The best order of 8 unequal screened charges in a linear harmonic trap

8 classical particles move on the x axis: 2 of kind A (charge q = 2, trap energy 0.5x²), 3 of kind B (charge q = 3, trap energy x²), 2 of kind C (charge q = 4, trap energy 0.5x²) and 1 of kind D (charge q = 4, trap energy 1.5x²). A pair at distance r adds qq′ exp(−r)/r. Find the order in the ground state, and enclose its energy E₀.

Bounds, including the cost of other orders, are rounded outwards (lower ones down, upper ones up), and the closest rival's energy down and its slack up. Percentages come from the printed bounds.

Clusters first. Write each trap energy as kx²/2. The k total 13, so Lagrange's identity bounds the trap energy below by Σ_pairs kk′r²/26, and each pair can be minimized alone.
pair | number | energy | best r | minimum
AA | 1 | (1/26)r² + 4 exp(−r)/r | 2.477 | 0.3716
AB | 6 | (1/13)r² + 6 exp(−r)/r | 2.329 | 0.6682
AC | 4 | (1/26)r² + 8 exp(−r)/r | 2.85 | 0.4748
AD | 2 | (3/26)r² + 8 exp(−r)/r | 2.271 | 0.9587
BB | 3 | (2/13)r² + 9 exp(−r)/r | 2.187 | 1.1978
BC | 6 | (1/13)r² + 12 exp(−r)/r | 2.692 | 0.8594
BD | 3 | (3/13)r² + 12 exp(−r)/r | 2.13 | 1.7165
CC | 1 | (1/26)r² + 16 exp(−r)/r | 3.249 | 0.5971
CD | 2 | (3/26)r² + 16 exp(−r)/r | 2.629 | 1.2366
So E₀ ≥ 25.16. The sum of a triple's three such pair energies has the minimum (certified as below) ABA 2.061 (×3), AAC 1.711 (×2), ADA 2.637 (×1), ABB 3.156 (×6), ABC 2.377 (×12), ADB 3.970 (×6), CAC 1.953 (×2), ADC 3.039 (×4), BBB 4.689 (×1), BBC 3.581 (×6), BDB 5.757 (×3), CBC 2.704 (×3), BDC 4.482 (×6), CDC 3.452 (×1). Each pair lies in 6 triples, and dividing the total by 6 gives E₀ ≥ 30.24. The 70 clusters of 4, divided by 15, give 35.24. The 56 clusters of 5, divided by 20, give 39.48.

In a fixed order each pair energy is convex in x′ − x, so it lies above its tangent at trial positions, a constant force qq′ e⁻ʳ(1 + r)/r². The particles then decouple. With G the net force on one from the others, minimizing kx²/2 − Gx gives E ≥ E_trial − Σ (kx − G)²/(2k) for that whole order. Take CABBDBAC at −3.87, −2.55, −1.57, −0.59, 0.44, 1.52, 2.52, 3.84. For each later particle, a row gives the distance, the pair energy and the force on that particle.
C₁ | 1.32, 1.619, 2.846 | 2.3, 0.5231, 0.751 | 3.28, 0.1377, 0.18 | 4.31, 0.0499, 0.061 | 5.39, 0.0102, 0.012 | 6.39, 0.0021, 0.002 | 7.71, 0.0009, 0.001
A₂ | 0.98, 2.2978, 4.643 | 1.96, 0.4312, 0.651 | 2.99, 0.1345, 0.18 | 4.07, 0.0252, 0.031 | 5.07, 0.005, 0.006 | 6.39, 0.0021, 0.002
B₃ | 0.98, 3.4467, 6.964 | 2.01, 0.7999, 1.198 | 3.09, 0.1325, 0.175 | 4.09, 0.0246, 0.031 | 5.41, 0.0099, 0.012
B₄ | 1.03, 4.1593, 8.197 | 2.11, 0.5171, 0.762 | 3.11, 0.086, 0.114 | 4.43, 0.0323, 0.04
D₅ | 1.08, 3.7733, 7.267 | 2.08, 0.4805, 0.712 | 3.4, 0.1571, 0.203
B₆ | 1, 2.2073, 4.415 | 2.32, 0.5083, 0.727
A₇ | 1.32, 1.619, 2.846
particle | G | kx | slack
C₁ | −3.853 | −3.87 | 0.00014
A₂ | −2.667 | −2.55 | 0.0068
B₃ | −2.986 | −3.14 | 0.0059
B₄ | −1.318 | −1.18 | 0.0048
D₅ | 1.454 | 1.32 | 0.0030
B₆ | 3.105 | 3.04 | 0.0011
A₇ | 2.434 | 2.52 | 0.0037
C₈ | 3.831 | 3.84 | 4.1×10⁻⁵
The rows' pair energies sum to 2.3429 + 2.8958 + 4.4136 + 4.7947 + 4.4109 + 2.7156 + 1.619, and the trap adds 26.7015. The minimum for CABBDBAC is therefore in [49.868, 49.894].

trial for CABBDBAC | lower | upper | gap/E₀
equal spacing 1.1 from −3.85, matched to the equilibrium | 35 | 51 | 32%
equilibrium rounded to 0.1 | 49.19 | 49.93 | 1.5%
equilibrium rounded to 0.01 | 49.868 | 49.894 | 0.052%
equilibrium rounded to 0.001 | 49.89228 | 49.89296 | 0.0014%
Measured from the final upper bound, the cluster bounds leave 50%, 39%, 29% and 21%.

The closest rival, CABBBDAC, taken at −3.89, −2.58, −1.6, −0.63, 0.31, 1.35, 2.46, 3.79, has the unbalanced forces −0.039, −0.033, 0.07, 0.115, −0.243, 0.243, −0.098, −0.005, so it can't go below its energy less its slack, 50.377 − 0.036 = 50.341. Certifying all 840 orders (up to reflection) at their equilibria, in interval arithmetic, took 1.2 s. The table has the lowest 14 and the highest two.
rank | order | spacings | E, at least
1 | CABBDBAC | 1.32, 0.99, 0.98, 1.03, 1.08, 0.99, 1.32 | 49.89293
2 | CABBBDAC | 1.31, 0.98, 0.97, 0.93, 1.05, 1.10, 1.33 | 50.376
3 | CAABDBBC | 1.30, 0.85, 0.89, 1.04, 1.05, 1.04, 1.50 | 50.548
4 | CAADBBBC | 1.30, 0.85, 0.99, 1.03, 0.95, 1.03, 1.50 | 50.725
5 | CAABBDBC | 1.29, 0.84, 0.89, 0.94, 1.03, 1.15, 1.51 | 50.831
6 | CABBDABC | 1.31, 0.99, 0.97, 1.03, 0.95, 0.90, 1.49 | 50.90
7 | CABDBABC | 1.32, 0.99, 1.08, 1.03, 0.85, 0.89, 1.48 | 50.94
8 | CABADBBC | 1.31, 0.98, 0.85, 0.92, 1.04, 1.04, 1.50 | 51.15
9 | CABDABBC | 1.32, 0.99, 1.07, 0.90, 0.83, 1.02, 1.49 | 51.33
10 | CADBBABC | 1.33, 1.10, 1.04, 0.93, 0.85, 0.89, 1.48 | 51.43
11 | CABABDBC | 1.31, 0.97, 0.84, 0.82, 1.03, 1.14, 1.51 | 51.46
12 | CABBADBC | 1.31, 0.98, 0.96, 0.81, 0.90, 1.14, 1.51 | 51.60
13 | CAABBBDC | 1.29, 0.84, 0.88, 0.93, 0.93, 1.08, 1.64 | 51.67
14 | ACBDBBAC | 1.22, 1.24, 1.08, 1.03, 0.97, 0.99, 1.31 | 51.81
839 | BBAACCBD | 1.07, 0.79, 0.67, 0.83, 1.04, 0.96, 1.08 | 71.25
840 | BBACCABD | 1.07, 0.80, 0.85, 1.04, 0.84, 0.78, 1.08 | 71.30
The first equilibrium's energy is at most 49.89294. So 49.89293 ≤ E₀ ≤ 49.89294, and the ground state is CABBDBAC. Any inequivalent order costs at least 0.48 more, about 0.96% of E₀.